Sturmian bounds for H₈⁷⁺ as a piece of the square lattice

Nuclei 1–8, each of charge 1, are fixed in the xy plane at (0,1), (1,0), (1,1), (1,2), (2,0), (2,1), (2,2) and (3,1), in units of 0.8. An electron in ℝ³, at distances r₁, …, r₈ from them, has H = −½Δ − 1/r₁ − … − 1/r₈ in atomic units. We enclose its ground energy E.

Bounds are rounded outwards (lower ones down, upper ones up), and the ratios Mv/v up for E's lower bound and down for its upper one. Gaps and percentages of −E come from the printed bounds.

The point group D₂h makes the sites within {1,8}, {2,4,5,7} and {3,6} equivalent. The table gives the distances Rᵢⱼ, the potential of the other charges Zⱼ, and ⟨H⟩ (rounded up) in each nucleus's own 1s orbital. Distances, overlaps and matrices are shown rounded, but used unrounded.
site | to 1 | to 2 | to 3 | to 4 | to 5 | to 6 | to 7 | to 8 | Σ Zⱼ/Rᵢⱼ | 1s energy
1 | 0 | 1.13 | 0.8 | 1.13 | 1.79 | 1.6 | 1.79 | 2.4 | 5.18 | −4.66
2 | 1.13 | 0 | 0.8 | 1.6 | 0.8 | 1.13 | 1.79 | 1.79 | 6.01 | −5.05
3 | 0.8 | 0.8 | 0 | 0.8 | 1.13 | 0.8 | 1.13 | 1.6 | 7.39 | −5.61
Site 3 gives E ≤ −5.61, and merging all 8 units of charge gives E ≥ −32.

In the inner product of −½Δ + k²/2, k/rᵢ = Σₙ Pᵢₙ/n, where Pᵢₙ projects on the n² Sturmians of shell n about site i (hydrogen orbitals, all with exponent k). So H ≥ −k²/2 exactly when K = Σ ZᵢPᵢₙ/n is at most k (Birman–Schwinger). Past shell N, replacing 1/n by 1/(N+1) raises K and gives a lower bound on E, while replacing it by 0 gives an upper bound. As Σₙ Pᵢₙ = 1, either leaves a finite matrix.

For N = 1, K ≤ 4 + ½Σ ZᵢPᵢ₁, and that sum's nonzero eigenvalues are those of Mᵢⱼ = S(Rᵢⱼ)Zⱼ, with the overlap S(R) = (1+kR)e^(−kR). For a positive v, the top one lies between the least and greatest (Mv)ᵢ/vᵢ (Collatz–Wielandt). At k = 4.7, S(0.8) = 0.111, S(1.13) = 0.031, S(1.6) = 0.0046, S(1.79) = 0.0021 and the rest are under 0.0005. Here are M, with its columns summed over equivalent sites, and a v:
M | 1,8 | 2,4,5,7 | 3,6 | v | Mv/v
1 | 1.000 | 0.066 | 0.115 | 2 | 1.331
2 | 0.033 | 1.118 | 0.142 | 3 | 1.329
3 | 0.115 | 0.284 | 1.111 | 4 | 1.382
So K ≤ 4 + 1.382/2 ≤ 4.7, and E ≥ −11.045.
For the upper bound, K ≥ Σ ZᵢPᵢ₁. At k = 2.5, S(0.8) = 0.406, S(1.13) = 0.226, S(1.6) = 0.092, S(1.79) = 0.063 and S(2.4) = 0.017. Here are M, with its columns summed over equivalent sites, and a v:
M | 1,8 | 2,4,5,7 | 3,6 | v | Mv/v
1 | 1.017 | 0.578 | 0.498 | 2 | 2.878
2 | 0.289 | 1.560 | 0.632 | 3 | 2.595
3 | 0.498 | 1.265 | 1.406 | 4 | 2.603
So K reaches 2.595 ≥ 2.5, and E ≤ −3.125.

More shells, with k tuned, give these bounds in interval arithmetic. Only functions invariant under D₂h are needed, as the ground state is positive.
N | functions | tail 8/(N+1) | lower | upper | gap/(−E) | time
1 | 3 | 4 | −11.0 | −3.2 | 106% | 30 ms
2 | 10 | 8/3 | −7.95 | −5.30 | 36% | 20 ms
3 | 24 | 2 | −7.50 | −6.67 | 11% | 20 ms
4 | 46 | 8/5 | −7.43 | −7.22 | 2.8% | 20 ms
6 | 124 | 8/7 | −7.403 | −7.372 | 0.42% | 20 ms
8 | 260 | 8/9 | −7.398 | −7.385 | 0.18% | 70 ms
12 | 770 | 8/13 | −7.3943 | −7.3902 | 0.055% | 0.7 s
16 | 1704 | 8/17 | −7.3935 | −7.3916 | 0.026% | 5.6 s
From N = 8 to 16 the gap falls like N^−2.8. The upper bound passes site 3's −5.61 by N = 3. An uncertified Ritz calculation in 380 Gaussians gives −7.3926.

A cut only misprices the weight beyond it. Here, uncertified, are the N = 16 trial state's weights ⟨Pᵢₙ⟩ in percent, the Gaussians' ⟨1/rᵢ⟩ = −∂E/∂Zᵢ, and the same derivative of the N = 2 lower bound.
site | n=1 | 2 | 3 | 4 | 5 | n>5 | ⟨1/rᵢ⟩ | at N=2
1 | 4.9 | 19.7 | 35.4 | 26.7 | 9.0 | 4.3 | 0.858 | 1.12
2 | 12.8 | 32.8 | 35.3 | 14.5 | 2.8 | 1.8 | 1.09 | 1.33
3 | 39.1 | 41.1 | 16.6 | 2.0 | 0.6 | 0.6 | 1.59 | 1.80
So ⟨−½Δ⟩ ≈ −7.393 + 2×0.858 + 4×1.09 + 2×1.59 ≈ 1.9. Cutting only some sites from 12 shells to 2 drops the lower bound from −7.395 to −7.615 for {1,8} (3.0% of −E), −7.612 for {2,4,5,7} (2.9%) and −7.415 for {3,6} (0.27%).

Multiplying every length by t, at N = 12, with the nuclear repulsion U ≥ 24.59/t:
t | E | gap/(−E) | E + U at least
0.25 | [−17.8006, −17.7983] | 0.013% | 80.5
0.5 | [−11.9795, −11.9764] | 0.026% | 37.2
0.75 | [−9.1130, −9.1093] | 0.041% | 23.6
1 | [−7.3943, −7.3902] | 0.055% | 17.1
1.25 | [−6.2433, −6.2387] | 0.074% | 13.4
1.5 | [−5.4161, −5.4110] | 0.094% | 10.9
2 | [−4.3033, −4.2969] | 0.15% | 7.99
E rises with t (Lieb–Simon), so each row's lower bound holds out to the next, starting from −32 at t = 0. That keeps E + U above hydrogen's −0.5 for all t ≤ 2.